Quantum Max Cut on a graph with 7 vertices and 13 edges

On 7 qubits, hᵢⱼ = (1 − SWAPᵢⱼ)/2 projects on a singlet. Bound the top eigenvalue λ of Σ hᵢⱼ over the 13 edges 1–2, 1–5, 2–3, 2–5, 2–7, 3–4, 3–5, 3–7, 4–5, 4–6, 5–6, 5–7, 6–7.

Bounds are rounded outwards (lower ones down, upper ones up). Percentages come from the printed bounds, and the share of λ that the matching achieves is rounded down.

Any state's score bounds λ from below. A maximum cut, {1,3,6,7} | {2,4,5}, misses 2–5, 3–7, 4–5, 6–7, and scores 9/2 as a product state. Singlets on the matching 2–7, 3–5, 4–6 leave 1/4 on the other edges, and score 3 + 10/4 = 5.5.

From above, a star of d edges has Σh ≤ (d+1)/2, so the positive parts of 2⟨h⟩ − 1 form a fractional matching. Its dual, yᵢ + yⱼ ≥ 1 with y = 1/2 on every vertex, gives λ ≤ (13 + 3.5)/2 = 8.25.

Squares of Hermitian operators are nonnegative, and expand by h² = h and {hᵢⱼ, hᵢₖ} = (hᵢⱼ + hᵢₖ − hⱼₖ)/2. Images are under (3 7)(4 6).
  (2 − (h₁₂ + h₂₃ + h₂₅ + h₂₇))² = 4 − 1.5(h₁₂ + h₂₃ + h₂₅ + h₂₇) − 0.5(h₁₃ + h₁₅ + h₁₇ + h₃₅ + h₃₇ + h₅₇), weight 45
  (8 − 5(h₃₄ + h₄₆) − 3h₄₅)² = 64 − 35(h₃₄ + h₄₆) − 24h₄₅ − 7.5(h₃₅ + h₅₆) − 12.5h₃₆, weight 4, 2 images
  (8 − 3h₁₅ − (h₂₅ + h₄₅ + h₅₆) − 4(h₃₅ + h₅₇))² ≤ 64 − 22.5h₁₅ − 8.5(h₂₅ + h₄₅ + h₅₆) − 28(h₃₅ + h₅₇) − 1.5h₁₂ − 2(h₂₃ + h₂₇ + h₃₄ + h₆₇) − 8h₃₇ − 0.5h₄₆ (non-edges dropped), weight 2
  (3 − 2(h₁₂ + h₁₅ + h₂₅))² = 9 − 6(h₁₂ + h₁₅ + h₂₅), weight 35
  (3 − 2(h₂₃ + h₂₇ + h₃₇))² = 9 − 6(h₂₃ + h₂₇ + h₃₇), weight 35
  (3 − 2(h₃₄ + h₃₅ + h₄₅))² = 9 − 6(h₃₄ + h₃₅ + h₄₅), weight 23, 2 images
  (3 − 2(h₃₅ + h₃₇ + h₅₇))² = 9 − 6(h₃₅ + h₃₇ + h₅₇), weight 6
The weighted sum is ≥ 0, with constant 45×4 + 2×4×64 + 2×64 + 35×9 + 35×9 + 2×23×9 + 6×9 = 1918. Dropping non-edges, each coefficient of −h should reach 282:
  1–2: 45×1.5 + 2×1.5 + 35×6 = 280.5, short by 1.5
  1–5: 45×0.5 + 2×22.5 + 35×6 = 277.5, short by 4.5
  2–3, 2–7: 45×1.5 + 2×2 + 35×6 = 281.5, short by 0.5 each
  2–5: 45×1.5 + 2×8.5 + 35×6 = 294.5
  3–4, 6–7: 4×35 + 2×2 + 23×6 = 282
  3–5, 5–7: 45×0.5 + 4×7.5 + 2×28 + 23×6 + 6×6 = 282.5
  3–7: 45×0.5 + 2×8 + 35×6 + 6×6 = 284.5
  4–5, 5–6: 4×24 + 4×7.5 + 2×8.5 + 23×6 = 281, short by 1 each
  4–6: 2×4×35 + 2×0.5 = 281, short by 1
Since h ≤ 1, λ ≤ (1918 + 10)/282 < 6.8369.

Diagonalization certifies 6.26872 ≤ λ ≤ 6.26873. Measured from the lower end, the stars are 32% off and these squares 9.1%. At level k of a hierarchy, a semidefinite program finds the best sum of squares of degree-k polynomials in Paulis or swaps:
  Pauli level 1 (13 moments): λ ≤ 8.0095, 28% off
  swap level 1 (70 moments): λ ≤ 6.4751, 3.3% off
  Pauli level 2 (70 moments): λ ≤ 6.4152, 2.3% off
  swap level 2 (127 moments, 0.5 s): λ ≤ 6.26873, <0.001% off

Uncertified ⟨h⟩ at swap level 1 (in brackets, the top eigenstate), for one edge of each symmetry class: 0.76 (0.77) on 1–2, 0.69 (0.59) on 1–5, 0.50 (0.54) on 2–3, 0.02 (0.02) on 2–5, 0.62 (0.46) on 3–4, 0.50 (0.57) on 3–5, 0.39 (0.25) on 3–7, 0.30 (0.37) on 4–5, 0.75 (0.75) on 4–6. The relaxation puts 7.776 on the 21 pairs within {1…7}, where a total spin ≥ 1/2 allows (7 − 1)(7 + 3)/8 = 7.5. That constraint alone gives 6.3458, closing 63% of the gap.

Total spin 7/2 scores 0. For each lower total spin S, the top eigenvalue, and its bound from swap level 1 with ⟨hS²⟩ = S(S+1)⟨h⟩ imposed:
  S = 5/2, irrep [6,1], dimension 7 − 1 = 6: 3.5; bound 3.501
  S = 3/2, irrep [5,2], dimension 21 − 7 = 14: x/2 ≈ 5.309, where x² − 19x + 89 = 0; bound 5.310
  S = 1/2, irrep [4,3], dimension 35 − 21 = 14: x/2 ≈ 6.269, where x⁴ − 41x³ + 625x² − 4198x + 10482 = 0; bound 6.326
Only S = 1/2 has a bound reaching λ.

By the printed squares alone, the matching achieves 5.5/6.8369 ≥ 80.4% of λ.